Bosons with three-body repulsion on the Shastry–Sutherland lattice at fixed chemical potential: moment bootstrap

Each site of the infinite Shastry–Sutherland lattice (a square lattice with orthogonal diagonals in every second square) holds any number of bosons, n = b†b. A site has 4 square bonds and 1 diagonal bond.
H = −Σ_square (b_i†b_j + h.c.) − Σ_diagonal (b_i†b_j + h.c.) + 6 Σ n_i(n_i − 1) + 2 Σ n_i(n_i − 1)(n_i − 2) − 4 Σ n_i.
Bound e, the lowest energy per site over all particle numbers.

Bounds and proved ranges are rounded outwards (lower ends down, upper ends up). Gaps come from the rounded bounds.

For a first lower bound, dropping (b_i − b_j)†(b_i − b_j) ≥ 0 from every bond leaves 6n(n − 1) + 2n(n − 1)(n − 2) − 9n on each site. For n = 0, 1, 2, … this convex function starts 0, −9, −6, 21, so e ≥ −9.

Trial states give the upper bounds −5.437 from a mean-field product with ⟨n⟩ = 1.04 and |⟨b⟩| = 0.85; −5.510 from a product of clusters of 4 sites.

The bootstrap works with the moments of a large periodic lattice's ground state, which stays a ground state when averaged over the space group, complex conjugation and the global phase. Let 1 be a neighbour of site 0 across a square bond and 2 be a neighbour across a diagonal bond, and average over the choices. Then
e = −4⟨n⟩ + 6⟨b†²b²⟩ + 2⟨b†³b³⟩ − 4⟨b₀†b₁⟩ − ⟨b₀†b₂⟩.
Minimizing this under constraints that the ground state obeys gives a lower bound. For any operators O, the matrix ⟨O†O′⟩ is positive (positivity), and ⟨[H, O]⟩ = 0 (stationarity). As no O can lower the energy, the matrix G(O, O′) = ½⟨O†[H, O′] + O′†[H, O]⟩ is positive too (stability). For example,
G(b, b) = 4⟨n⟩ − 12⟨b†²b²⟩ − 6⟨b†³b³⟩ + 4⟨b₀†b₁⟩ + ⟨b₀†b₂⟩
G(b†, b†) = −4 + 20⟨n⟩ + 30⟨b†²b²⟩ + 6⟨b†³b³⟩ − 4⟨b₀†b₁⟩ − ⟨b₀†b₂⟩
G(n, n) = 4⟨b₀†b₁⟩ + ⟨b₀†b₂⟩
G(b², b²) = −4⟨b†²b²⟩ − 36⟨b†³b³⟩ − 12⟨b†⁴b⁴⟩ + 8⟨b₀†²b₀b₁⟩ + 2⟨b₀†²b₀b₂⟩
G(b†b², b†b²) = −8⟨b†²b²⟩ − 56⟨b†³b³⟩ − 42⟨b†⁴b⁴⟩ − 6⟨b†⁵b⁵⟩ + 8⟨b₀†²b₀b₁⟩ + 2⟨b₀†²b₀b₂⟩ + 4⟨b₀†³b₀²b₁⟩ + ⟨b₀†³b₀²b₂⟩
G(b†², b†²) = 8 + 232⟨n⟩ + 364⟨b†²b²⟩ + 132⟨b†³b³⟩ + 12⟨b†⁴b⁴⟩ − 16⟨b₀†b₁⟩ − 4⟨b₀†b₂⟩ − 8⟨b₀†²b₀b₁⟩ − 2⟨b₀†²b₀b₂⟩
G(b, b†b²) = −8⟨b†²b²⟩ − 24⟨b†³b³⟩ − 6⟨b†⁴b⁴⟩ + 4⟨b₀†²b₀b₁⟩ + ⟨b₀†²b₀b₂⟩

The first rung is positivity for the operators 1, b₀², b₀³, and b, b† and n on site 0 and its 5 neighbours. Later rungs add stationarity and stability, which grow with the moments in use, and these groups of operators with their adjoints (not counting any that the first rung has):
hops (10 operators): b_i†b_j, n_j on bonds at site 0
far (22 operators): b within two steps
cubics (52 operators): b_i, n_i b_i, n_i b_j, b_i†b_j² on the hops' bonds
pairs (21 operators): b_i², b_i b_j there
quartics (31 operators): b_i†²b_i², b_i†²b_i b_j, n_i n_j there
integers: ⟨O†(n₀ − m)(n₀ − m − 1)O′⟩ is positive, for m = 0…3 and O of degree 2 or less
Each dual certificate is checked in interval arithmetic. Its residual is controlled by a priori bounds ⟨b†ᵏbᵏ⟩ ≤ 1.8, 1.4, 0.84, 0.71, … for k = 1, 2, …, which follow from G(bᵏ, bᵏ) ≥ 0.

Each row keeps the earlier constraints. Where there was a choice, the first column shows the gap that each candidate would leave, and the best was taken. Gaps to −5.510 are relative to the size of the best trial state's hopping energy, which is 3.65.
gap if added | added | moments | largest matrix | e ≥ | gap | seconds (other candidates excluded)
– | first rung | 15 | 7 | −9.376 | 106% | 0.02
– | stationarity and stability | 39 | 7 | −9.376 | 106% | 0.03
hops 32%, far 106%, cubics 18%, pairs 106%, quartics 89%, integers 96% | cubics | 173 | 32 | −6.179 | 18% | 0.09
hops 14%, far 17%, pairs 18%, quartics 16%, integers 18% | hops | 188 | 32 | −6.025 | 14% | 0.1
far 13%, pairs 14%, quartics 13%, integers 13% | far | 307 | 43 | −5.985 | 13% | 0.2
pairs 13%, quartics 12%, integers 12% | quartics | 671 | 48 | −5.935 | 12% | 0.9
pairs 12%, integers 11% | integers | 671 | 48 | −5.900 | 11% | 0.9
– | pairs | 748 | 48 | −5.881 | 10% | 1
The last rung has 51 stationarity equations. Its gap is 14% without hops, 13% without cubics, 12% without far, 12% without stability, 12% without quartics, 12% without integers, 11% without pairs and still 10% without stationarity.

Some optimal moments of the first and last rungs follow. They are uncertified, and quantities at an optimum use their unrounded values. Extremizing a moment on the last rung, with the energy held below the best trial state's, proves a range for it. A dash marks a first-rung moment that isn't in e.
moment | first rung | last rung | proved range
⟨n⟩ | 1.25 | 1.06 | 0.83 to 1.24
⟨b†²b²⟩ | 0.31 | 0.36 | 0.13 to 0.65
⟨b₀†b₁⟩ | 1.25 | 0.77 | 0.51 to 0.95
⟨b₀†b₂⟩ | 1.25 | 0.77 | 0.43 to 0.99
⟨n₀n₁⟩ | – | 1.07 | 0.63 to 1.48
⟨b†³b³⟩ | 0.00 | 0.03 | 0.00007 to 0.13
The bounds leave open whether the density is exactly 1. In all, −5.881 ≤ e ≤ −5.510. Fitted to the last rung's moments, the operator A ≈ b₀ + 0.88n₀b₀ − 0.34 Σ_square b_j − 0.31 Σ_diagonal b_j + 0.13n₀ Σ_square b_j + 0.086n₀ Σ_diagonal b_j − 0.13 Σ_square n_j b_j − 0.2 Σ_diagonal n_j b_j has ⟨A†A⟩ = 0.017 before rounding, against 1.1 for its first term alone, so its square is a nearly tight constraint.

With stationarity, stability, cubics, hops and far added, at other chemical potentials:
coefficient of Σ n | e ≥ | trial state's e | ⟨n⟩
2 | −0.97 | −0.77 | 0.30 to 0.72
−1 | −3.07 | −2.72 | 0.59 to 1.06
−7 | −9.59 | −8.93 | 1.00 to 1.54
−10 | −13.78 | −12.97 | 1.17 to 1.74